Bosons at fillings 2/3, 3/2 and 4 of the lowest Landau level, with V₀ = 1 and V₂ = 0.1

Spinless bosons on the infinite plane are confined to the lowest Landau level, with ν particles per flux quantum. A pair with relative angular momentum m costs Vₘ, with V₀ = 1 and V₂ = 0.1, and all others zero. We bound e, the least energy per particle, in this projected model.

Bounds are rounded outwards: lower ones down, and upper ones (the trial states' energies) up. Gaps and percentages come from the printed numbers.

The guiding centres Rⱼ have a structure factor s = ⟨|Σⱼ exp(ik·Rⱼ)|²⟩/N ≥ 0, averaged over angles and without the mean density's peak. Write x = k² and [f] = ∫s f exp(−x/2) dx. A particle has on average aₘ = 2ν − 2(−1)ᵐ + [Lₘ] ≥ 0 partners of relative angular momentum m, with Laguerre's Lₘ(x). The statistics make aₘ = 0 for odd m. With U = L₀ + 0.1L₂ = 11/10 − (1/5)x + (1/20)x², e = ½ΣVₘaₘ = 1.1ν − 1.1 + [U]/2. Since s ≥ 0, any W ≤ U has [W] ≤ [U]. A certificate is a W whose moment the constraints bound from below. Interval arithmetic proves each inequality for all x > 0.

ν = 2/3.
W = 0.093L₀ − 0.326L₁ − 0.019L₃ + 0.003L₅ = −0.249 + 0.368x − 0.027x²/2 − 0.011x³/6 + 0.015x⁴/24 − 0.003x⁵/120 ≤ U

x | 0.5 | 1 | 2 | 4 | 5.7 | 13
U | 1.013 | 0.950 | 0.900 | 1.100 | 1.585 | 6.950
W | −0.069 | 0.104 | 0.428 | 1.024 | 1.580 | 6.794

So [W] = 0.87 + 0.498ν + 0.093a₀, and e ≥ −11/30 + 0.601 = 703/3000.

ν = 3/2.
W = −0.33L₁ = −0.33 + 0.33x ≤ U

x | 0.5 | 1 | 2 | 4 | 5.4 | 7 | 10 | 15
U | 1.013 | 0.950 | 0.900 | 1.100 | 1.478 | 2.150 | 4.100 | 9.350
W | −0.165 | 0 | 0.330 | 0.990 | 1.452 | 1.980 | 2.970 | 4.620

So [W] = 0.66 + 0.66ν, and e ≥ 0.55 + 0.825 = 1.375.

ν = 4.
W = −0.3L₁ = −0.3 + 0.3x ≤ U

x | 0.5 | 1 | 2 | 4 | 5.5 | 7 | 10 | 15
U | 1.013 | 0.950 | 0.900 | 1.100 | 1.513 | 2.150 | 4.100 | 9.350
W | −0.150 | 0 | 0.300 | 0.900 | 1.350 | 1.800 | 2.700 | 4.200

So [W] = 0.6 + 0.6ν, and e ≥ 3.3 + 1.5 = 4.8.

From above, a condensate with one vortex in each cell of area 2π has e = νΣU(G²) exp(−G²/2), over all reciprocal vectors. The triangular lattice's first shells, of six each, have G² = 4π/√3 times 1, 3 and 4, where U = 2.281, 20.43 and 37.41. The table sums all shells, unrounded. Laughlin's 1/p state has aₘ = 0 for m < p, so its energy is at most the largest that the constraints then allow.

State | ν = 2/3 | ν = 3/2 | ν = 4
triangular vortex lattice | 0.978 | 2.20 | 5.87
square vortex lattice | 0.976 | 2.20 | 5.86
domains of Laughlin's 1/2 and a vortex lattice | 0.868 (lattice at ν = 1) | 2.41 (lattice at ν = 7/4) | –

Optimized lower bounds follow, first from the pair constraints up to a given m, and last with one group of them left out.

Constraints | ν = 2/3 | ν = 3/2 | ν = 4 | Time
m ≤ 2 | 0.193 | 1.38 | 4.97 | <0.01 s
m ≤ 3 | 0.193 | 1.38 | 4.97 | 0.01 s
m ≤ 5 | 0.238 | 1.45 | 5.11 | 0.02 s
m ≤ 7 | 0.241 | 1.45 | 5.11 | 0.02 s
m ≤ 11 | 0.241 | 1.45 | 5.11 | 0.03 s
m ≤ 15 | 0.242 | 1.45 | 5.11 | 0.05 s
m ≤ 19 | 0.242 | 1.45 | 5.11 | 0.05 s
m ≤ 19 without the statistics' zeros | 0 | 0.54 | 3.29 | –
m ≤ 19 without aₘ ≥ 0 | 0.237 | 1.45 | 5.11 | –

With gaps relative to the best trial energy:
At ν = 2/3, 0.242 ≤ e ≤ 0.868 (72%).
At ν = 3/2, 1.45 ≤ e ≤ 2.20 (34%).
At ν = 4, 5.11 ≤ e ≤ 5.86 (13%).

The first amplitudes at the relaxations' optima are uncertified, and 0 means under 0.0005.

m | 0 | 2 | 4 | 6
ν = 2/3: aₘ with pair constraints | 0 | 4.84 | 1.55 | 0
ν = 3/2: aₘ with pair constraints | 1.94 | 9.78 | 2.94 | 2.33
in the best trial state | 3.54 | 8.48 | 3.38 | 4.86
ν = 4: aₘ with pair constraints | 7.88 | 23.52 | 10.25 | 6.85
in the best trial state | 9.44 | 22.61 | 9.02 | 12.97